Raising a lower bound with T1 and T2 operators, a few at a time: 6 electrons in 5 orbitals of diaziridine with its N2–N3 bond stretched to 2.00 Å

Diaziridine (CH₄N₂, SMILES C1NN1, with its heavy atoms numbered from the left), with its N2–N3 bond stretched from 1.45 to 2.00 Å. Bond lengths in Å: C–N2, C–N3 1.45; N3–H7 1.02. We keep 6 electrons in 5 localized RHF/6-31G orbitals, and freeze the other 18. Filled in the mean field: 1 = σ(N3–H7), 2 = σ(C–N2–N3), 3 = sp(N3). Empty: 4 = σ*(N2–N3), 5 = σ*(N3–H7).

Let a_p and b_p remove an up and a down electron from orbital p, and E_pq = a_p†a_q + b_p†b_q. Then H = Σ h_pq E_pq + ½ Σ (pq|rs) (E_pq E_rs − δ_qr E_ps) is defined by these rounded integrals, with h_pq = h_qp and (pq|rs) = (qp|rs) = (rs|pq). Any others are set to zero. That can drop small repulsion integrals, apart from their mean field, which we add to h. With that and the rounding, this H is only a model of the active space. Energies are in millihartree.
h11 = −3391, h22 = −2686, h33 = −3178, h44 = −2419, h55 = −2286, h12 = −97, h13 = −210, h14 = 36, h15 = −454, h23 = −110, h24 = 586, h25 = −8, h34 = 36, h35 = −24, h45 = 11
(11|11) = 767, (11|22) = 400, (11|33) = 511, (11|44) = 429, (11|55) = 679, (22|22) = 498, (22|33) = 423, (22|44) = 496, (22|55) = 368, (33|33) = 776, (33|44) = 463, (33|55) = 487, (44|44) = 544, (44|55) = 395, (55|55) = 662
(12|12) = 21, (13|13) = 28, (14|14) = 27, (15|15) = 173, (23|23) = 32, (24|24) = 177, (25|25) = 10, (34|34) = 45, (35|35) = 34, (45|45) = 16
(11|12) = 6, (11|13) = 24, (11|14) = −6, (11|15) = 52, (11|24) = −149, (11|25) = 9, (11|34) = 7, (11|35) = 43, (22|12) = 18, (22|13) = 4, (22|14) = −18, (22|15) = 75, (22|23) = 20, (22|25) = 4, (22|34) = −26, (22|35) = −7, (22|45) = −5, (33|12) = −2, (33|13) = 23, (33|14) = 4, (33|15) = 143, (33|23) = 14, (33|24) = −174, (33|25) = −7, (33|35) = −24, (33|45) = 10, (44|12) = 11, (44|13) = 12, (44|14) = −11, (44|15) = 97, (44|23) = 12, (44|25) = 2, (44|34) = −18, (44|35) = −3, (55|12) = 2, (55|13) = 11, (55|14) = −3, (55|15) = 6, (55|23) = 2, (55|24) = −132, (55|25) = 8, (55|34) = 4, (55|35) = 35
(12|14) = −23, (12|15) = 4, (12|23) = 12, (12|25) = 11, (12|34) = −15, (12|45) = −15, (13|14) = 2, (13|15) = 20, (13|23) = −2, (13|24) = −11, (13|34) = 3, (13|35) = 23, (14|15) = −2, (14|23) = −14, (14|24) = −2, (14|25) = −14, (14|34) = 19, (14|45) = 18, (15|23) = 3, (15|24) = −59, (15|25) = −4, (15|35) = −14, (23|24) = −6, (23|25) = 5, (23|34) = −37, (23|35) = −5, (23|45) = −8, (24|34) = −7, (25|34) = −7, (25|35) = 3, (25|45) = −12, (34|35) = 5, (34|45) = 11

E₀ is the lowest energy of this finite-basis H for N↑ = 3 up and N↓ = 3 down electrons. Write u_p = a_p†a_p and d_p = b_p†b_p for the occupations. ⟨H⟩ is linear in the moments, the expectation values of normal-ordered products, which make up the reduced density matrices (RDMs). As H is real, we can take the state to be real, so that a product and its adjoint have the same moment. We also average every state over exchanging up and down, so that ⟨d1⟩ = ⟨u1⟩ and so on. Minimizing ⟨H⟩ over all values of the moments that meet a chosen set of necessary conditions is a semidefinite program, and gives a lower bound (the variational 2-RDM method, or bootstrap).

The N-representability conditions that we impose are:
- Sum rules: ⟨(N↑ − 3)X⟩ = ⟨(N↓ − 3)X⟩ = 0, where X is 1, a_p†a_q or b_p†b_q.
- The square O†O has ⟨O†O⟩ ≥ 0 for every real combination O of the operators in a chosen basis, so that their moment matrix ⟨A†B⟩ is positive semidefinite. It has a block for each way of changing N↑ and N↓, up to exchanging them: a†a (with b†b and 1), a†b, aa, ba, a†a†, a†b†, a and a†. Complete blocks give the P (pair), Q (hole pair) and G (particle–hole) conditions.

For a cubic operator O, the three-body terms cancel in the anticommutator {O†, O} = O†O + OO†, which we take as its square. So ⟨{O†, O}⟩ ≥ 0 is one more condition on the same moments (Erdahl). Cubic operators in the basis get blocks of their own, with entries ⟨{A†, B}⟩. The blocks are a†aa (with b†ba) and b†aa, which if complete give the T2 condition, and aaa and baa, which give T1. As in the T2′ condition, block a†aa can also take linear operators L′ and L″, through ⟨(O + L′)†(O + L′) + (O + L″)(O + L″)†⟩ ≥ 0.

This H is small enough to diagonalize, so we do that first. To make a trial state, we take the main kets of the exact lowest state, and optimize and round their amplitudes. This trial state, which we don't normalize, gives an upper bound. In its kets, pq creates the singlet pair a_p†b_q† + a_q†b_p†, and pp creates a_p†b_p†.
ψ = 1000|11 22 33⟩ − 206|11 33 44⟩ − 92|22 33 55⟩ − 40|11 22 44⟩ − 36|11 23 44⟩ − 28|11 22 34⟩ + 21|33 44 55⟩ − 20|11 22 55⟩ − 19|13 22 55⟩ − 16|12 33 45⟩ + 14|15 24 33⟩ − 12|22 33 44⟩ − 9|12 33 44⟩ + 9|13 22 44⟩ + 6|11 22 35⟩ + 6|11 25 34⟩ + 6|14 22 33⟩ − 5|12 33 55⟩ − 5|15 22 33⟩ + 5|15 33 44⟩ − 4|11 22 45⟩ + 4|11 44 55⟩ + 4|13 44 55⟩ + 4|22 44 55⟩ + 4|23 44 55⟩ − 3|11 33 55⟩ + 2|11 23 55⟩ − 2|15 22 44⟩ + 2|22 34 55⟩ − |12 35 44⟩
Its energy is U ≈ −11357.272, and its correlation energy, counted from its first ket, is 62. The orbitals hold 1.98, 1.91, 1.99, 0.09 and 0.02 electrons, each rounded separately. By the gap we mean U minus the lower bound, and by a gain or loss a rise or fall of the lower bound. We also use E₀ to judge our progress and decide when to stop.

We start with every linear and quadratic operator in the basis. The bound is then −11360.041.

At each step we look for single operators or small groups that would rule out the current minimizer, and shortlist them, mainly by cheap estimates that use ψ. We try each candidate by solving again, and keep the one that raises the bound most per operator. Those that we show or work through are picked afterwards: the winner, and a sample that favours large gains and violations. Choices are made before rounding, and ties or very near ties are broken arbitrarily. Gains, losses and computed bounds follow from the rounded gaps, so a very small gain or loss shows as zero. Moments, matrix entries, weights and other diagnostics are each rounded from unrounded values, so they can disagree in the last digits, or show as zero when small. Numbers are computed in floating point unless they are called proved. Proved bounds are rounded outwards, and the windows between them come from the printed numbers, as do percentages. By the minimizer we mean the optimal moments, taken near their analytic centre if they aren't unique.

In tables, O combines the new operators, and perhaps some already in the basis, so that its square has a negative average at the minimizer.

Steps 1 to 3, showing only what we keep:
step | gap | add | O | ⟨{O†, O}⟩ | in ψ | gain
1 | 2.769 | b1a5a1, b3a5a3 | b1a5a1 − 0.3 b3a5a3 | −0.0010 | 0.00032 | 0.215
2 | 2.554 | b1†a5a1, b2†a4a1 | b1†a5a1 + 0.2 b2†a4a1 | −0.00081 | 0.0013 | 0.185
3 | 2.369 | b5†a3a1 | b1†a5a1 + 0.1 b2†a4a1 + 0.02 b5†a3a1 | −0.00034 | 0.00029 | 0.138

The dual solution is a certificate: it writes ⟨H⟩ as the bound plus nonnegative terms, such as weighted squares. A term's slack is its value in ψ, so the slacks add up to the gap and show where the bound, or ψ, falls short. In a tight certificate, an operator's square can therefore have a large weight only if the operator nearly annihilates ψ. A certificate's split into squares isn't unique, so squares that we quote in different places can come from different splits. If a square averages to −v at the minimizer, forcing it up to zero should raise the bound by about kv²/2, where k is its stiffness. A new operator often gains more than that, since it allows other squares too. One extra solve gives the stiffness of every square: 1/k = gᵀ(∇²Φ)⁻¹g, where g is the gradient of that average with respect to the independent moments, and Φ = −μ Σ log det is the interior-point solver's barrier, summed over the blocks and scalar inequalities, at the central path's point with μ = gap/200.

Step 4. The gap is 2.231. We try 31 candidates, and show 8.
Slack in each block or other part of the certificate, leaving out any that rounds to zero: a†a 1.14, a†b 0.20, ba 0.07, a†a† 0.14, a†b† 0.41, b†aa 0.14, baa 0.13.
Terms with most slack, taking at most one from each block: the square of a2†a4 + b2†b4 − 0.53 u1 − 0.53 d1 + … with weight 118 has 0.41; the square of b1†a5a1 + 0.12 b2†a4a1 + … with weight 438 has 0.14.
(a) The minimizer has ⟨u5⟩ = 0.0119 (0.0110 in ψ). For A = b3a5a1 and B = b3a5a3,
⟨{A†, A}⟩ = 1 − ⟨u1⟩ − ⟨u3⟩ − ⟨u5⟩ + ⟨u1u5⟩ + ⟨u1d3⟩ + ⟨u3d5⟩ = 0.00007
⟨{A†, B}⟩ = −⟨a1†a3⟩ + ⟨u5a1†a3⟩ + ⟨d3a1†a3⟩ = 0.0024, ⟨{B†, B}⟩ = 1 − 2⟨u3⟩ − ⟨u5⟩ + ⟨u3u5⟩ + ⟨u3d3⟩ + ⟨u3d5⟩ = 0.011
So O = A − 0.2B has ⟨{O†, O}⟩ = −0.00045, against 0.00036 in ψ.
Adding b3a5a1 would give the enlarged matrix the lowest eigenvalue −0.00048, whose eigenvector's square has stiffness 310000, which suggests a gain of 0.036. It gains 0.045.
(b) The minimizer has ⟨u1d4⟩ = 0.0465 (0.0454 in ψ) and ⟨a1†a4†a5a2⟩ = 0.0106 (0.0084 in ψ; coefficient 176 in ⟨H⟩, counting every term with this moment). For A = b1†a4a1 and B = b1†a5a2,
⟨{A†, A}⟩ = ⟨u1⟩ + ⟨u1u4⟩ − ⟨u1d1⟩ − ⟨u1d4⟩ = 0.0012
⟨{A†, B}⟩ = ⟨a1†a4†a5a2⟩ = 0.0106, ⟨{B†, B}⟩ = ⟨u1⟩ − ⟨u1d2⟩ − ⟨u1d5⟩ + ⟨u2u5⟩ = 0.048
So O = A − 0.2B has ⟨{O†, O}⟩ = −0.0011, against 0.00089 in ψ.
Adding b1†a4a1 and b1†a5a2 would give eigenvalue −0.0014 and stiffness 69000, so we expect 0.068. They gain 0.079, and separately they gain 0.000 and 0.023.
(c) The minimizer has ⟨u5⟩ = 0.0119 (0.0110 in ψ). For A = b1a5a1, B = b5a3a1 and C = b3a5a3,
⟨{A†, A}⟩ = 1 − 2⟨u1⟩ − ⟨u5⟩ + ⟨u1u5⟩ + ⟨u1d1⟩ + ⟨u1d5⟩ = 0.00075
⟨{A†, B}⟩ = ⟨a1†b5†b3a5⟩ = −0.00050, ⟨{B†, B}⟩ = 1 − ⟨u1⟩ − ⟨u3⟩ − ⟨u5⟩ + ⟨u1u3⟩ + ⟨u1d5⟩ + ⟨u3d5⟩ = 0.0011
⟨{A†, C}⟩ = ⟨a1†b1†b3a3⟩ = 0.00285, ⟨{B†, C}⟩ = −⟨a1†b5†b3a5⟩ = 0.0005, ⟨{C†, C}⟩ = 1 − 2⟨u3⟩ − ⟨u5⟩ + ⟨u3u5⟩ + ⟨u3d3⟩ + ⟨u3d5⟩ = 0.0109
So O = A + 0.5B − 0.3C has ⟨{O†, O}⟩ = −0.00035, against 0.00036 in ψ.
Adding b5a3a1 would give eigenvalue −0.00026 and stiffness 910000, so we expect 0.031. It gains 0.072.
Gains from other candidates: b1†a4a2 → 0.025; b1†a5a2 → 0.023; b1†a5a4 → 0.018; b3†a4a2 → 0.027; b2a4a1 → 0.019.
We keep b5a3a1, which takes three electrons from σ(N3–H7), sp(N3) and σ*(N3–H7). Since b5a3a1 takes an electron from the nearly empty σ*(N3–H7), and its adjoint puts an electron into the nearly full sp(N3), both nearly annihilate ψ, and its square averages to only 0.0012 there. The new certificate has b5a3a1 in the square of b1a5a1 − 0.26 b3a5a3 + 0.2 b5a3a1, with weight 551.

Step 5. The gap is 2.159. We try 48 candidates, and show 7.
Gains from some candidates: a2†a4a3, b1†b2a4 and b5†b4a4 → 0.006; b1†a4a1 and b1†a5a2 → 0.084; b2†a3a1 → 0.008; b4a2a1 → 0.038; b3a5a1 → 0.044; b1a5a3 → 0.037; b5a5a3 → 0.015.
A larger group can help where its members can't. So when progress is slow, we may also add many of a block's operators at once, and repeatedly drop those that the certificate needs least. Of the groups along the way that are small enough for one step (never over 14) and keep over 15% of the gain that the pruning starts with, we take the one that gains most per operator. Blocks that are hardly violated or lack fewer than four operators are left out. A dash means that the operators added gain too little to be worth pruning, or that pruning left no such group. In block a†aa the pruning starts from only 64 of the missing operators.
block | lowest eigenvalue if complete | missing operators | gain from all | group left by pruning | its gain | per operator
a†aa | −0.0055 | 185 | 2.074 | u1a5, a2†a4a1, a4†a5a2, u5a1, b1†b5a1, b1†b2a4, d1a5, d2a5, b4†b5a2, b4†b5a4, d4a5, d5a1, b5†b4a4, b5†b1a5 | 0.111 | 0.0079
b†aa | −0.0030 | 47 | 1.801 | b1†a4a1, b1†a5a2, b1†a5a3, b2†a5a1, b2†a5a2, b2†a4a3, b3†a5a1, b3†a4a2, b3†a5a2, b4†a5a1, b4†a3a2, b4†a5a3, b5†a2a1, b5†a5a4 | 0.718 | 0.051
baa | −0.0024 | 47 | 1.312 | b1a2a1, b1a3a1, b3a3a1, b5a4a1, b3a5a1, b5a5a1, b2a3a2, b4a4a2, b4a5a2, b5a5a2, b4a4a3, b5a5a3 | 0.363 | 0.030
We keep b1†a4a1, b1†a5a2, b1†a5a3, b2†a5a1, b2†a5a2, b2†a4a3, b3†a5a1, b3†a4a2, b3†a5a2, b4†a5a1, b4†a3a2, b4†a5a3, b5†a2a1 and b5†a5a4.

Step 6. The gap is 1.441. We try 29 candidates.
Slack by part: a†a 0.62, a†b 0.12, ba 0.03, a†a† 0.08, a†b† 0.21, b†aa 0.32, baa 0.06.
As a check, we then solve for each operator not yet in block b†aa, with these gains: b1†a2a1 → 0.020; b1†a3a1 → 0.006; b1†a3a2 → 0.000; b1†a4a2 → 0.073; b1†a4a3 → 0.007; b1†a5a4 → 0.042; b2†a2a1 → 0.005; b2†a3a1 → 0.005; b2†a3a2 → 0.007; b2†a4a2 → 0.034; b2†a5a3 → 0.040; b2†a5a4 → 0.026; b3†a2a1 → 0.012; b3†a3a1 → 0.001; b3†a4a1 → 0.033; b3†a3a2 → 0.003; b3†a4a3 → 0.042; b3†a5a3 → 0.036; b3†a5a4 → 0.027; b4†a2a1 → 0.028; b4†a3a1 → 0.054; b4†a4a1 → 0.027; b4†a4a2 → 0.017; b4†a5a2 → 0.025; b4†a4a3 → 0.003; b4†a5a4 → 0.073; b5†a4a1 → 0.046; b5†a5a1 → 0.034; b5†a3a2 → 0.018; b5†a4a2 → 0.011; b5†a5a2 → 0.018; b5†a4a3 → 0.002; b5†a5a3 → 0.002.
The best of these is also the best of our candidates. We keep b1†a4a2, which takes two electrons from σ(C–N2–N3) and σ*(N2–N3) and puts one into σ(N3–H7). Since b1†a4a2 puts an electron into the nearly full σ(N3–H7), and its adjoint puts an electron into the nearly full σ(C–N2–N3), both nearly annihilate ψ, and its square averages to only 0.0003 there. The new certificate has b1†a4a2 in the square of b3†a4a2 + 0.97 b1†a5a1 + 0.48 b1†a5a3 + 0.45 b1†a4a2 + …, with weight 285.

Step 7. The gap is 1.368. We try 30 candidates, and show 8.
Terms with most slack: the square of a2†a4 + b2†b4 − 0.57 a1†a5 − 0.57 b1†b5 + … with weight 230 has 0.23; the square of b2†a5a1 − 0.71 b1†a4a1 + 0.67 b4†a5a1 + 0.52 b5†a5a4 + … with weight 192 has 0.10.
(a) The minimizer has ⟨u4d5⟩ = 0.0036 (0.0017 in ψ). For A = b5†a5a4, B = b4†a5a4 and C = b1†a5a2,
⟨{A†, A}⟩ = ⟨u5⟩ + ⟨u4u5⟩ − ⟨u4d5⟩ − ⟨u5d5⟩ = 0.00045
⟨{A†, B}⟩ = ⟨a4†a5⟩ − ⟨d4a4†a5⟩ − ⟨d5a4†a5⟩ = −0.00098, ⟨{B†, B}⟩ = ⟨u4⟩ + ⟨u4u5⟩ − ⟨u4d4⟩ − ⟨u4d5⟩ = 0.0014
⟨{A†, C}⟩ = −⟨a1†b4†b2a5⟩ = 0.0040, ⟨{B†, C}⟩ = −⟨a1†b4†b2a4⟩ = 0.0002, ⟨{C†, C}⟩ = ⟨u1⟩ − ⟨u1d2⟩ − ⟨u1d5⟩ + ⟨u2u5⟩ = 0.049
So O = A + 0.5B − 0.1C has ⟨{O†, O}⟩ = −0.00051, against 0.00033 in ψ.
Adding b4†a5a4 would give eigenvalue −0.00079 and stiffness 110000, so we expect 0.034. It gains 0.065.
(b) The minimizer has ⟨u5⟩ = 0.0120 (0.0110 in ψ) and ⟨a1†b1†b3a3⟩ = 0.0029 (0.0023 in ψ; coefficient 56 in ⟨H⟩). For A = b1a5a1, B = b3a5a3, C = b5a3a1 and D = b2a4a1,
⟨{A†, A}⟩ = 1 − 2⟨u1⟩ − ⟨u5⟩ + ⟨u1u5⟩ + ⟨u1d1⟩ + ⟨u1d5⟩ = 0.000813
⟨{A†, B}⟩ = ⟨a1†b1†b3a3⟩ = 0.002898, ⟨{B†, B}⟩ = 1 − 2⟨u3⟩ − ⟨u5⟩ + ⟨u3u5⟩ + ⟨u3d3⟩ + ⟨u3d5⟩ = 0.01134
⟨{A†, C}⟩ = ⟨a1†b5†b3a5⟩ = −0.00026, ⟨{B†, C}⟩ = −⟨a1†b5†b3a5⟩ = 0.00026, ⟨{C†, C}⟩ = 1 − ⟨u1⟩ − ⟨u3⟩ − ⟨u5⟩ + ⟨u1u3⟩ + ⟨u1d5⟩ + ⟨u3d5⟩ = 0.0015
⟨{A†, D}⟩ = ⟨a1†b5†b4a2⟩ = 0.00053, ⟨{B†, D}⟩ = 0, ⟨{C†, D}⟩ = ⟨a2†b4†b3a5⟩ = 0.0004, ⟨{D†, D}⟩ = 1 − ⟨u1⟩ − ⟨u2⟩ − ⟨u4⟩ + ⟨u1u4⟩ + ⟨u1d2⟩ + ⟨u2d4⟩ = 0.0063
So O = A − 0.26B + 0.2C − 0.1D has ⟨{O†, O}⟩ = −0.000057, against 0.00017 in ψ.
Adding b2a4a1 would give eigenvalue −0.000054 and stiffness 7800000, so we expect 0.011. It gains 0.016.
Gains from other candidates: b2†a5a3 → 0.057; b3†a4a3 → 0.055; b4†a2a1 → 0.037; b4†a3a1 → 0.062; b5†a5a1 → 0.030; b5†a3a2 → 0.025.
We keep b4†a5a4, which takes two electrons from σ*(N2–N3) and σ*(N3–H7) and puts one into σ*(N2–N3).

Step 8. The gap is 1.303. We try 32 candidates, and show 10.
(a) The minimizer has ⟨a4†b5†b4a5⟩ = −0.0002 (0.0009 in ψ; coefficient 32 in ⟨H⟩) and ⟨u5d5⟩ = 0.0101 (0.0096 in ψ). For A = b5†a5a1, B = b4†a4a1 and C = b4†a5a2,
⟨{A†, A}⟩ = ⟨u5⟩ + ⟨u1u5⟩ − ⟨u1d5⟩ − ⟨u5d5⟩ = 0.00082
⟨{A†, B}⟩ = −⟨a4†b5†b4a5⟩ = 0.00024, ⟨{B†, B}⟩ = ⟨u4⟩ + ⟨u1u4⟩ − ⟨u1d4⟩ − ⟨u4d4⟩ = 0.0033
⟨{A†, C}⟩ = −⟨a1†b4†b5a2⟩ = −0.0047, ⟨{B†, C}⟩ = ⟨a1†a4†a5a2⟩ = 0.0102, ⟨{C†, C}⟩ = ⟨u4⟩ + ⟨u2u5⟩ − ⟨u2d4⟩ − ⟨u4d5⟩ = 0.049
So O = A − 0.7B + 0.2C has ⟨{O†, O}⟩ = −0.00068, against 0.0010 in ψ.
Adding b4†a4a1, b4†a5a2 and b5†a5a1 would give eigenvalue −0.0011 and stiffness 89000, so we expect 0.054. They gain 0.154, and separately they gain 0.019, 0.007 and 0.042.
(b) The minimizer has ⟨u5⟩ = 0.0119 (0.0110 in ψ) and ⟨a1†b1†b3a3⟩ = 0.0029 (0.0023 in ψ; coefficient 56 in ⟨H⟩). For A = b1a5a1, B = b3a5a3, C = b5a3a1 and D = b2a4a1,
⟨{A†, A}⟩ = 1 − 2⟨u1⟩ − ⟨u5⟩ + ⟨u1u5⟩ + ⟨u1d1⟩ + ⟨u1d5⟩ = 0.000828
⟨{A†, B}⟩ = ⟨a1†b1†b3a3⟩ = 0.002912, ⟨{B†, B}⟩ = 1 − 2⟨u3⟩ − ⟨u5⟩ + ⟨u3u5⟩ + ⟨u3d3⟩ + ⟨u3d5⟩ = 0.01123
⟨{A†, C}⟩ = ⟨a1†b5†b3a5⟩ = −0.00027, ⟨{B†, C}⟩ = −⟨a1†b5†b3a5⟩ = 0.00027, ⟨{C†, C}⟩ = 1 − ⟨u1⟩ − ⟨u3⟩ − ⟨u5⟩ + ⟨u1u3⟩ + ⟨u1d5⟩ + ⟨u3d5⟩ = 0.0016
⟨{A†, D}⟩ = ⟨a1†b5†b4a2⟩ = 0.00057, ⟨{B†, D}⟩ = 0, ⟨{C†, D}⟩ = ⟨a2†b4†b3a5⟩ = 0.0002, ⟨{D†, D}⟩ = 1 − ⟨u1⟩ − ⟨u2⟩ − ⟨u4⟩ + ⟨u1u4⟩ + ⟨u1d2⟩ + ⟨u2d4⟩ = 0.0062
So O = A − 0.26B + 0.2C − 0.1D has ⟨{O†, O}⟩ = −0.000059, against 0.00017 in ψ.
Adding b2a4a1 would give eigenvalue −0.000053 and stiffness 7800000, so we expect 0.011. It gains 0.016.
Gains from other candidates: b1†a3a1 → 0.011; b3†a4a1 → 0.043; b3†a4a3 → 0.044; b4†a2a1 → 0.048; b4†a4a2 → 0.029; b4†a5a2 → 0.007; b5†a3a2 → 0.028; b5†a4a2 → 0.026.
We keep b4†a4a1, b4†a5a2 and b5†a5a1.

Step 9. The gap is 1.149. We try 30 candidates, and show 8.
add | lowest eigenvector of the enlarged matrix | eigenvalue −v | eigenvector's square in ψ | k | kv²/2 | gain
b1†a5a4 | 0.5 b4†a5a1 + 0.4 b1†a5a3 + 0.4 b3†a4a2 − 0.018 b1†a5a4 + … | −0.00015 | 0.00020 | 940000 | 0.011 | 0.019
b2†a2a1, b2†a5a3 | 0.4 b4†a4a1 + 0.4 b2†a5a3 + 0.4 b5†a5a4 − 0.3 b2†a2a1 + … | −0.00035 | 0.00025 | 360000 | 0.022 | 0.044
b2†a5a4 | 0.4 b4†a4a1 − 0.4 b5†a5a1 + 0.4 b2†a5a2 + 0.04 b2†a5a4 + … | −0.00016 | 0.00050 | 510000 | 0.007 | 0.018
b2†a5a4, b3†a5a3, b4†a2a1 | 0.4 b2†a5a2 − 0.4 b3†a5a1 + 0.4 b4†a4a1 − 0.3 b3†a5a3 + … | −0.00055 | 0.00022 | 530000 | 0.080 | 0.122
b4†a2a1 | 0.6 b2†a5a2 − 0.4 b2†a4a1 − 0.3 b2†a4a3 + 0.06 b4†a2a1 + … | −0.00036 | 0.00020 | 730000 | 0.047 | 0.057
b4†a3a1 | 0.6 b4†a4a1 − 0.5 b2†a4a3 − 0.5 b3†a5a1 + 0.03 b4†a3a1 + … | −0.00041 | 0.00024 | 310000 | 0.026 | 0.046
b2a4a1 | 0.9 b1a5a1 − 0.2 b3a5a3 + 0.2 b5a3a1 − 0.08 b2a4a1 | −0.000041 | 0.00014 | 8200000 | 0.007 | 0.011
b3a5a1 | 0.9 b1a5a1 + 0.3 b3a5a1 − 0.3 b3a5a3 + 0.2 b5a3a1 | −0.000049 | 0.00016 | 2200000 | 0.003 | 0.008
We keep b4†a2a1, which takes two electrons from σ(N3–H7) and σ(C–N2–N3) and puts one into σ*(N2–N3). To see why b2†a4a1 and b4†a2a1 go together, note that b2†a4a1|11 33 44⟩ = −b4†a2a1|11 22 33⟩. These kets have amplitudes −206 and 1000 in ψ, so they cancel in b2†a4a1 − 0.21 b4†a2a1. Its square averages to 0.0089 in ψ, against 0.050 for b2†a4a1 alone.

Step 10. The gap is 1.092. We try 31 candidates, and show 6.
add | eigenvector | −v | in ψ | k | kv²/2 | gain
b2†a2a1, b2†a5a3 | 0.4 b2†a5a3 − 0.4 b4†a5a1 − 0.4 b2†a2a1 + 0.4 b4†a4a1 + … | −0.00038 | 0.00030 | 400000 | 0.029 | 0.058
b2†a3a1 | 0.5 b1†a5a1 − 0.5 b2†a5a2 + 0.3 b2†a4a1 + 0.04 b2†a3a1 + … | −0.000058 | 0.00022 | 3800000 | 0.006 | 0.013
b4†a3a1 | 0.5 b4†a4a1 − 0.4 b3†a5a1 − 0.4 b1†a4a1 + 0.03 b4†a3a1 + … | −0.00049 | 0.00025 | 220000 | 0.026 | 0.058
b5†a4a1 | 0.6 b5†a5a4 − 0.5 b4†a5a1 + 0.4 b1†a4a1 − 0.07 b5†a4a1 + … | −0.00021 | 0.00024 | 1200000 | 0.026 | 0.036
b5†a5a2 | 0.7 b5†a5a4 + 0.4 b1†a4a1 − 0.3 b5†a5a2 − 0.3 b4†a5a1 + … | −0.00030 | 0.00013 | 260000 | 0.012 | 0.029
b2a4a1, b5a5a1 | 0.9 b1a5a1 − 0.2 b3a5a3 − 0.2 b5a5a1 + 0.1 b5a3a1 + … | −0.000068 | 0.00015 | 5800000 | 0.013 | 0.018
We keep b4†a3a1, which takes two electrons from σ(N3–H7) and sp(N3) and puts one into σ*(N2–N3).

Step 11. The gap is 1.034. We try 31 candidates, and show 8.
Slack by part: a†a 0.39, a†b 0.06, ba 0.03, a†a† 0.05, a†b† 0.19, b†aa 0.27, baa 0.04.
add | eigenvector | −v | in ψ | k | kv²/2 | gain
b2†a5a3 | 0.6 b2†a5a1 + 0.5 b2†a5a3 + 0.4 b5†a5a4 − 0.3 b4†a5a1 + … | −0.00022 | 0.00028 | 370000 | 0.009 | 0.017
b3†a3a2 | 0.7 b3†a5a1 + 0.5 b2†a4a3 − 0.3 b3†a3a2 − 0.2 b1†a4a2 + … | −0.00010 | 0.00018 | 1100000 | 0.006 | 0.011
b3†a4a3 | 0.5 b5†a5a4 + 0.5 b3†a4a3 + 0.5 b1†a4a1 + 0.2 b3†a4a2 + … | −0.00025 | 0.000068 | 360000 | 0.011 | 0.018
b3†a5a3 | 0.6 b3†a5a1 + 0.5 b3†a5a3 + 0.3 b4†a5a4 + 0.3 b1†a5a1 + … | −0.00030 | 0.00015 | 570000 | 0.026 | 0.051
b3†a5a4 | 0.7 b4†a5a4 − 0.6 b2†a5a2 + 0.4 b2†a4a1 + 0.022 b3†a5a4 + … | −0.00018 | 0.000073 | 860000 | 0.014 | 0.032
b5†a4a1 | 0.6 b5†a5a4 + 0.4 b1†a4a1 − 0.4 b4†a5a1 − 0.07 b5†a4a1 + … | −0.00021 | 0.00023 | 1400000 | 0.031 | 0.052
b2a4a1 | b1a5a1 − 0.2 b3a5a3 + 0.2 b5a3a1 − 0.08 b2a4a1 | −0.000037 | 0.00014 | 8400000 | 0.006 | 0.008
b3a5a1 | 0.8 b1a5a1 + 0.4 b3a5a1 − 0.3 b3a5a3 + 0.2 b5a3a1 | −0.000086 | 0.00017 | 1600000 | 0.006 | 0.014
We keep b5†a4a1, which takes two electrons from σ(N3–H7) and σ*(N2–N3) and puts one into σ*(N3–H7).

Step 12. The gap is 0.982. We try 29 candidates, and show 7.
Terms with most slack: the square of a2†a4 + b2†b4 − 0.99 a1†a5 − 0.99 b1†b5 + … with weight 159 has 0.17; the square of b3†a4a2 + 0.94 b1†a5a1 − 0.64 b5†a5a4 + 0.54 b1†a5a3 + … with weight 214 has 0.10.
add | eigenvector | −v | in ψ | k | kv²/2 | gain
b1†a4a3 | 0.6 b1†a4a1 + 0.6 b5†a5a4 + 0.2 b1†a4a3 − 0.2 b1†a4a2 + … | −0.000094 | 0.00023 | 1800000 | 0.008 | 0.020
b2†a3a2 | 0.5 b4†a4a1 + 0.5 b2†a5a1 − 0.3 b5†a5a1 − 0.3 b2†a3a2 + … | −0.00015 | 0.00024 | 550000 | 0.006 | 0.016
b3†a3a1 | 0.5 b3†a5a1 − 0.4 b5†a5a1 − 0.3 b4†a5a1 + 0.2 b3†a3a1 + … | −0.00013 | 0.00018 | 1400000 | 0.012 | 0.027
b3†a4a3 | 0.6 b5†a5a4 + 0.5 b3†a4a3 + 0.5 b1†a4a1 + 0.2 b4†a5a4 + … | −0.00031 | 0.000054 | 340000 | 0.016 | 0.030
b3†a5a3 | 0.6 b3†a5a1 + 0.5 b3†a5a3 + 0.3 b1†a5a1 + 0.3 b4†a5a4 + … | −0.00033 | 0.00015 | 590000 | 0.032 | 0.057
b4†a4a2 | 0.6 b1†a4a1 − 0.5 b5†a5a4 + 0.5 b4†a4a2 + 0.3 b1†a4a2 + … | −0.00023 | 0.00015 | 310000 | 0.008 | 0.014
b3a5a1 | 0.8 b1a5a1 + 0.4 b3a5a1 − 0.3 b3a5a3 + 0.2 b5a3a1 | −0.000086 | 0.00017 | 1700000 | 0.006 | 0.014
We keep b3†a5a3, which takes two electrons from sp(N3) and σ*(N3–H7) and puts one into sp(N3).

Step 13. The gap is 0.925. We try 31 candidates, and show 9.
add | eigenvector | −v | in ψ | k | kv²/2 | gain
b1†a3a1 | 0.6 b2†a4a3 + 0.6 b3†a5a1 − 0.2 b1†a3a1 − 0.2 b4†a4a1 + … | −0.000070 | 0.00017 | 1700000 | 0.004 | 0.011
b2†a5a4 | 0.6 b4†a4a1 − 0.3 b5†a5a1 + 0.3 b2†a5a1 + 0.03 b2†a5a4 + … | −0.00015 | 0.00020 | 1000000 | 0.011 | 0.021
b3†a3a2 | 0.6 b2†a4a3 + 0.5 b3†a5a1 − 0.3 b3†a3a2 + 0.3 b3†a4a2 + … | −0.000083 | 0.00017 | 920000 | 0.003 | 0.008
b3†a4a3 | 0.6 b5†a5a4 + 0.6 b3†a4a3 + 0.4 b1†a4a1 + 0.2 b4†a5a4 + … | −0.00030 | 0.000059 | 390000 | 0.018 | 0.027
b3†a5a4 | 0.6 b3†a5a3 + 0.5 b2†a5a2 − 0.5 b4†a5a4 − 0.03 b3†a5a4 + … | −0.00030 | 0.000077 | 700000 | 0.032 | 0.068
b4†a4a3 | 0.5 b4†a5a4 + 0.5 b3†a5a3 + 0.3 b1†a4a2 + 0.3 b4†a4a3 + … | −0.00013 | 0.00018 | 280000 | 0.002 | 0.013
b5†a3a2 | 0.6 b5†a5a4 − 0.5 b3†a4a2 − 0.3 b1†a4a2 + 0.008 b5†a3a2 + … | −0.000050 | 0.000064 | 6600000 | 0.008 | 0.023
b5†a5a2 | 0.5 b2†a5a2 + 0.5 b5†a5a2 + 0.3 b3†a5a3 − 0.3 b3†a4a2 + … | −0.00016 | 0.00010 | 190000 | 0.002 | 0.011
b3a5a1 | 0.8 b1a5a1 + 0.4 b3a5a1 − 0.3 b3a5a3 + 0.2 b5a3a1 | −0.000079 | 0.00017 | 1800000 | 0.006 | 0.011
We keep b3†a5a4, which takes two electrons from σ*(N2–N3) and σ*(N3–H7) and puts one into sp(N3).

Step 14. The gap is 0.857. We try 30 candidates, and show 7.
For A = b2†a2a1, B = b1†a2a1, C = b3†a2a1 and D = b4†a5a2,
⟨{A†, A}⟩ = ⟨u2⟩ + ⟨u1u2⟩ − ⟨u1d2⟩ − ⟨u2d2⟩ = 0.00148
⟨{A†, B}⟩ = ⟨a1†a2⟩ − ⟨d1a1†a2⟩ − ⟨d2a1†a2⟩ = −0.00042, ⟨{B†, B}⟩ = ⟨u1⟩ + ⟨u1u2⟩ − ⟨u1d1⟩ − ⟨u1d2⟩ = 0.00059
⟨{A†, C}⟩ = ⟨a2†a3⟩ − ⟨d1a2†a3⟩ − ⟨d2a2†a3⟩ = −0.00169, ⟨{B†, C}⟩ = ⟨a1†a3⟩ − ⟨d1a1†a3⟩ − ⟨d2a1†a3⟩ = −0.00060, ⟨{C†, C}⟩ = ⟨u3⟩ + ⟨u1u2⟩ − ⟨u1d3⟩ − ⟨u2d3⟩ = 0.0034
⟨{A†, D}⟩ = ⟨a1†b4†b2a5⟩ = −0.0041, ⟨{B†, D}⟩ = ⟨a1†b4†b1a5⟩ = 0, ⟨{C†, D}⟩ = ⟨a1†b4†b3a5⟩ = 0.0007, ⟨{D†, D}⟩ = ⟨u4⟩ + ⟨u2u5⟩ − ⟨u2d4⟩ − ⟨u4d5⟩ = 0.051
So O = A + 0.9B + 0.6C + 0.1D has ⟨{O†, O}⟩ = −0.00048, against 0.0011 in ψ.
Adding b1†a2a1, b2†a2a1 and b3†a2a1 would give eigenvalue −0.00058 and stiffness 430000, so we expect 0.072. They gain 0.113, and separately they gain 0.007, 0.017 and 0.012.
Gains from other candidates: b2†a5a3 → 0.033; b2†a5a4 → 0.030; b3†a4a3 → 0.036; b5†a5a2 → 0.008; b3a5a1 → 0.017; b5a5a1 → 0.007.
We keep b1†a2a1, b2†a2a1 and b3†a2a1. The new certificate has b3†a2a1 in the square of b2†a2a1 + 0.97 b1†a2a1 − 0.96 b5†a5a4 + 0.69 b3†a2a1 + …, with weight 81.

Step 15. The gap is 0.744. We try 31 candidates, and show 10.
add | eigenvector | −v | in ψ | k | kv²/2 | gain
b1†a5a4 | 0.4 b1†a5a3 + 0.3 b4†a5a4 + 0.3 b2†a5a1 − 0.022 b1†a5a4 + … | −0.00018 | 0.00016 | 980000 | 0.016 | 0.033
b2†a3a1 | 0.5 b2†a5a1 − 0.4 b2†a2a1 + 0.4 b3†a2a1 + 0.2 b2†a3a1 + … | −0.00029 | 0.00015 | 380000 | 0.016 | 0.033
b2†a5a4 | 0.6 b4†a4a1 + 0.4 b2†a5a1 − 0.3 b2†a4a3 + 0.03 b2†a5a4 + … | −0.00016 | 0.00020 | 2000000 | 0.026 | 0.028
b3†a3a1 | 0.5 b3†a3a1 + 0.4 b3†a5a1 − 0.3 b5†a5a1 + 0.3 b1†a4a1 + … | −0.00026 | 0.00017 | 450000 | 0.015 | 0.035
b3†a3a2 | 0.5 b3†a5a1 + 0.5 b2†a4a3 + 0.4 b1†a2a1 − 0.4 b3†a3a2 + … | −0.000051 | 0.000085 | 650000 | 0.001 | 0.003
b4†a4a2, b4†a4a3, b5†a5a2 | 0.5 b4†a5a4 + 0.4 b5†a5a2 − 0.4 b4†a4a2 + 0.4 b5†a5a4 + … | −0.00044 | 0.00013 | 170000 | 0.016 | 0.047
b5†a5a2 | 0.6 b5†a5a2 + 0.4 b5†a5a4 − 0.3 b3†a4a2 − 0.3 b2†a5a2 + … | −0.00027 | 0.000092 | 290000 | 0.011 | 0.032
b2a4a1, b3a5a1, b4a5a1 | 0.8 b1a5a1 + 0.4 b3a5a1 − 0.3 b3a5a3 + 0.3 b5a3a1 + … | −0.00014 | 0.00015 | 1300000 | 0.013 | 0.020
b3a5a1 | 0.8 b1a5a1 + 0.4 b3a5a1 − 0.3 b3a5a3 + 0.3 b5a3a1 | −0.000074 | 0.00017 | 1600000 | 0.004 | 0.008
b5a5a3 | 0.9 b1a5a1 − 0.2 b3a5a3 + 0.2 b5a3a1 − 0.04 b5a5a3 | −0.000017 | 0.00016 | 6300000 | 0.001 | 0.002
We keep b3†a3a1, which takes two electrons from σ(N3–H7) and sp(N3) and puts one into sp(N3).

Step 16. The gap is 0.709. We try 29 candidates, and show 8.
add | eigenvector | −v | in ψ | k | kv²/2 | gain
b1†a4a3 | 0.7 b5†a5a4 + 0.3 b1†a4a1 − 0.3 b3†a4a2 + 0.2 b1†a4a3 + … | −0.000057 | 0.00013 | 4900000 | 0.008 | 0.015
b1†a5a4 | 0.4 b1†a5a3 + 0.3 b4†a5a4 + 0.3 b4†a4a1 − 0.022 b1†a5a4 + … | −0.00018 | 0.00016 | 1100000 | 0.018 | 0.032
b2†a5a4 | 0.6 b4†a4a1 + 0.5 b2†a5a1 − 0.3 b2†a4a3 + 0.03 b2†a5a4 + … | −0.00015 | 0.00019 | 2200000 | 0.025 | 0.029
b3†a4a1 | 0.8 b1†a4a1 − 0.3 b1†a4a2 − 0.2 b1†a5a1 − 0.2 b3†a4a1 + … | −0.00019 | 0.000073 | 1700000 | 0.031 | 0.035
b4†a4a2 | 0.6 b5†a5a4 − 0.6 b4†a4a2 − 0.3 b1†a4a1 − 0.3 b2†a5a2 + … | −0.00022 | 0.000063 | 270000 | 0.007 | 0.017
b5†a4a2 | 0.6 b3†a4a2 + 0.6 b1†a4a1 + 0.3 b2†a5a2 + 0.08 b5†a4a2 + … | −0.000026 | 0.000085 | 11000000 | 0.004 | 0.009
b5†a5a2 | 0.6 b5†a5a2 + 0.4 b5†a5a4 − 0.4 b3†a4a2 + 0.3 b4†a5a4 + … | −0.00026 | 0.000092 | 300000 | 0.010 | 0.032
b2a4a1, b3a5a1 | 0.8 b1a5a1 + 0.4 b3a5a1 − 0.3 b3a5a3 + 0.2 b5a3a1 + … | −0.000091 | 0.00013 | 1900000 | 0.008 | 0.012
We keep b3†a4a1, which takes two electrons from σ(N3–H7) and σ*(N2–N3) and puts one into sp(N3). The new certificate has b3†a4a1 in the square of b1†a4a1 − 0.46 b1†a5a1 − 0.42 b3†a4a2 − 0.23 b3†a4a1 + …, with weight 181, and its cross terms with b3†a4a1 supply 35 of the coefficient 52 of ⟨u4a1†a2⟩ in ⟨H⟩.

Step 17. The gap is 0.674. We try 29 candidates, and show 7.
Terms with most slack: the square of a1†a5 + b1†b5 − 0.5 a2†a4 + 0.52 + … with weight 266 has 0.11; the square of b2†a5a1 − 0.95 b3†a4a2 + 0.74 b4†a5a1 − 0.66 b1†a5a1 + … with weight 194 has 0.09.
add | eigenvector | −v | in ψ | k | kv²/2 | gain
b1†a4a3 | 0.6 b5†a5a4 − 0.6 b1†a4a1 + 0.3 b1†a4a3 + 0.2 b3†a4a1 + … | −0.000087 | 0.000040 | 1700000 | 0.006 | 0.014
b1†a5a4, b4†a4a2, b5†a5a2 | 0.5 b5†a5a2 + 0.5 b5†a5a4 − 0.4 b4†a4a2 − 0.3 b2†a5a2 + … | −0.00053 | 0.000070 | 210000 | 0.029 | 0.080
b2†a5a4 | 0.6 b4†a4a1 + 0.5 b2†a5a1 − 0.3 b4†a5a2 + 0.03 b2†a5a4 + … | −0.00016 | 0.00019 | 1600000 | 0.020 | 0.024
b4†a4a2 | 0.6 b4†a4a2 − 0.5 b5†a5a4 + 0.3 b1†a4a1 + 0.3 b2†a5a2 + … | −0.00033 | 0.000059 | 240000 | 0.013 | 0.026
b5†a5a2 | 0.6 b5†a5a2 + 0.4 b5†a5a4 + 0.4 b4†a5a4 − 0.3 b2†a5a2 + … | −0.00031 | 0.00010 | 330000 | 0.016 | 0.041
b2a4a1, b3a5a1 | 0.9 b1a5a1 + 0.3 b3a5a1 − 0.3 b3a5a3 + 0.2 b5a3a1 + … | −0.000067 | 0.00013 | 2300000 | 0.005 | 0.009
b3a5a1 | 0.9 b1a5a1 + 0.3 b3a5a1 − 0.3 b3a5a3 + 0.3 b5a3a1 | −0.000038 | 0.00016 | 2300000 | 0.002 | 0.004
We keep b5†a5a2, which takes two electrons from σ(C–N2–N3) and σ*(N3–H7) and puts one into σ*(N3–H7).

At steps 1 and 4 we also tried adding many operators at once and pruning them, but got no better small group. At step 8 we also tried adding many operators at once and pruning them. Along the way we also measured b4†a2a1 and b4†a3a1 together, which would have gained 0.106. That is more per operator than our choice, but we passed them over for gaining too little in all. With 36 operators added, the bound is −11357.905 and the gap is 0.633. We stop here to keep the program small.

To judge what completing one block would gain, we can add up kv²/2 over the negative eigenvectors that it would have at the last minimizer:
block | lowest eigenvalue | Σ kv²/2 | gain
a†aa | −0.0012 | 1.0 | 0.549
b†aa | −0.00047 | 0.16 | 0.275
aaa | 0 | 0 | 0.000
baa | −0.00038 | 0.11 | 0.193
Completing every cubic block would leave a gap of 0.083.

To see which of the first 16 choices still matter, we take each out of the final basis in turn:
operators | gain when added | loss if removed now
b1a5a1, b3a5a3 | 0.215 | 0.012
b1†a5a1, b2†a4a1 | 0.185 | 0.408
b5†a3a1 | 0.138 | 0.160
b5a3a1 | 0.072 | 0.011
b1†a4a1, b1†a5a2, b1†a5a3, b2†a5a1, b2†a5a2, b2†a4a3, b3†a5a1, b3†a4a2, b3†a5a2, b4†a5a1, b4†a3a2, b4†a5a3, b5†a2a1, b5†a5a4 | 0.718 | 1.313
b1†a4a2 | 0.073 | 0.068
b4†a5a4 | 0.065 | 0.152
b4†a4a1, b4†a5a2, b5†a5a1 | 0.154 | 0.195
b4†a2a1 | 0.057 | 0.125
b4†a3a1 | 0.058 | 0.121
b5†a4a1 | 0.052 | 0.017
b3†a5a3 | 0.057 | 0.081
b3†a5a4 | 0.068 | 0.068
b1†a2a1, b2†a2a1, b3†a2a1 | 0.113 | 0.135
b3†a3a1 | 0.035 | 0.041
b3†a4a1 | 0.035 | 0.044

Call an orbital full if it holds over 1.5 electrons in ψ, empty if under 0.5, and otherwise half-full. This is what the bound loses when a whole class of operators is taken out of the basis, leaving aside the constant and any linear operators:
takes electrons from | puts them into | operators | loss
full, full | full | 4 | 0.177
empty, full | full | 14 | 1.420
empty, empty | full | 1 | 0.068
full, full | empty | 5 | 0.628
empty, full | empty | 7 | 0.522
empty, empty | empty | 2 | 0.365
empty, full, full | – | 3 | 0.012

The sum-of-squares certificate for the conditions that we chose, rounded to rational numbers and verified in exact arithmetic, proves E₀ ≥ −11357.905. These are some of its main squares:
weight | operator | slack
309 | a2†b2† + 0.2 a4†b4† + 0.2 a1†b3† + 0.2 a3†b1† + … | 0.01
437 | b3†a4a2 + 0.62 b1†a5a1 + 0.36 b1†a4a2 − 0.32 b2†a5a1 + … | 0.05
382 | b5†a5a4 − 0.35 b1†a2a1 − 0.26 b2†a2a1 + 0.19 b1†a4a1 + … | 0.04
287 | b2†a5a2 − 0.55 b4†a5a4 + 0.43 b3†a5a3 − 0.43 b2†a4a1 + … | 0.02
277 | b1†a4a1 − 0.38 b5†a5a2 − 0.29 b2†a5a1 − 0.25 b1†a5a1 + … | 0.03
228 | b3†a5a1 + 0.94 b2†a4a3 − 0.26 b5†a5a1 − 0.25 b4†a5a1 + … | 0.04
Note that a2†b2†|11 33 44⟩ = a4†b4†|11 22 33⟩. These kets have amplitudes −206 and 1000 in ψ, so they cancel in a2†b2† + 0.21 a4†b4†. Its square averages to 0.00006 in ψ, against 0.040 for a2†b2† alone.

With the trial state, we have proved −11357.905 ≤ E₀ ≤ −11357.271, a window of 0.634, or 1.0% of ψ's correlation energy. Our earlier diagonalization gave E₀ ≈ −11357.324, so the lower bound is off by 0.581 and the upper by 0.053.